Certifying the spin gap of oxazole in the Hubbard model

The molecule is C₃H₃NO, with the SMILES c1cocn1. Its five heavy atoms, numbered in that order, have one π orbital each, and the five bonds are 1–2–3–4–5 and 1–5. The Hamiltonian is H = −t Σ hᵢⱼ + Σ εᵢnᵢ + U Σ nᵢ↑nᵢ↓, where hᵢⱼ = Σσ (c†ᵢσ cⱼσ + h.c.) hops along a bond. Here t = 1 and U = 2, so energies are in units of t. The site energy εᵢ is −3 on oxygen 3, −0.5 on nitrogen 5, and 0 elsewhere.

For six π electrons in this finite lattice model, E(S) is the lowest energy with total spin S. Which spin lies lowest, and by how much?

Bounds are rounded outwards (lower ones down, upper ones up). Gaps and percentages come from the rounded numbers.

The Hückel levels are −3.6248, −1.6132, −0.6767, 0.9472 and 1.4674, so six free electrons close a shell below a gap of 1.6239. Atom by atom, the frontier orbitals are (0.47, 0.63, −0.04, −0.53, −0.31) at −0.6767 and (0.19, −0.52, 0.31, −0.69, 0.35) at 0.9472.

S | multiplets | free electrons | E(S) ≤ (numerical eigenvector)
0 | 50 | −11.83 | −8.290
1 | 45 | −10.21 | −7.085
2 | 5 | −7.12 | −5.124

The trial states suggest Δ = E(1) − E(0) ≈ 1.205, but a positive lower bound on Δ needs a lower bound on E(1) above −8.290. We minimize ⟨H⟩ over moments for which ⟨A†B⟩ is a positive semidefinite matrix, and verify the dual solution in interval arithmetic. The sector enters as ⟨A†Z⟩ = 0 for Z = Σnᵢ − 6 and the total Sᶻ − S and S⁺, which annihilate a multiplet's top state. Rung 0 draws A and B from 1, cᵢσ, nᵢ, nᵢ↑nᵢ↓, cᵢ↑cᵢ↓ and the spins Sᵢ, and each later rung adds a family, all together with adjoints, spin-rotated images and i ↔ j.

rung | added | moments | seconds | E(0) ≥ | E(1) ≥ | Δ ≥ | Δ ≤
0 | – | 80 and 145 | 0.2 | −9.805 | −8.165 | 0.125 | 2.720
1 | nᵢ↓cᵢ↑ on the 5 atoms | 110 and 205 | 0.2 | −8.397 | −7.252 | 1.038 | 1.312
2 | Sᶻᵢcⱼ↑ + S⁻ᵢcⱼ↓ on the 5 bonds | 205 and 410 | 0.4 | −8.316 | −7.117 | 1.173 | 1.231
3 | Sᶻᵢcₖ↑ + S⁻ᵢcₖ↓ on the 5 pairs i, k two bonds apart | 320 and 715 | 1.6 | −8.300 | −7.103 | 1.187 | 1.215
4 | nᵢcⱼ↑ on the 5 bonds | 470 and 1040 | 4.0 | −8.296 | −7.090 | 1.200 | 1.211

Rung 0 is the first to prove Δ > 0, and the last bracket is 0.91% as wide as the expected gap. For the other spins, a certified diagonalization gives E(2) ≥ −5.125. So the ground state is a singlet, and these bounds put every other spin at least 1.200 higher. Here the sectors are small enough for verified Cholesky factorizations of H − E. With the numerical eigenvectors they give −8.2901 ≤ E(0) ≤ −8.2900 and −7.0853 ≤ E(1) ≤ −7.0852, so 1.2047 ≤ Δ ≤ 1.2049. The differences of each rung's two lower bounds, 1.145, 1.199, 1.197 and 1.206 from rung 1 on, are only estimates. At rung 4, a rotation-invariant mixture with only ⟨S²⟩ ≥ 2 has 470 moments and gives E(1) ≥ −7.439, a loss of 0.349. Keeping Sᶻ = 1 but dropping the condition on S⁺ gives −7.091, a loss of 0.001.

Some uncertified moments at rung 4, beside the trial states', are:

moment | S = 0, optimum | S = 0, trial | S = 1, optimum | S = 1, trial
⟨Sᶻ₁⟩ | 0.000 | 0.000 | 0.103 | 0.100
⟨Sᶻ₂⟩ | 0.000 | 0.000 | 0.383 | 0.386
⟨Sᶻ₃⟩ | 0.000 | 0.000 | 0.057 | 0.057
⟨Sᶻ₄⟩ | 0.000 | 0.000 | 0.379 | 0.382
⟨Sᶻ₅⟩ | 0.000 | 0.000 | 0.078 | 0.075
⟨h₁₂⟩ | 1.505 | 1.510 | 0.678 | 0.673
⟨h₁₅⟩ | 1.040 | 1.038 | 1.464 | 1.478
⟨h₂₃⟩ | 0.788 | 0.787 | 0.448 | 0.443
⟨h₃₄⟩ | 0.834 | 0.833 | 0.425 | 0.420
⟨h₄₅⟩ | 1.478 | 1.482 | 0.709 | 0.705
electrons per orbital at −1.6132 | 1.961 | 1.961 | 1.897 | 1.903
electrons per orbital at −0.6767 | 1.915 | 1.920 | 1.041 | 1.034
electrons per orbital at 0.9472 | 0.079 | 0.077 | 0.944 | 0.951
electrons per orbital at 1.4674 | 0.057 | 0.055 | 0.122 | 0.117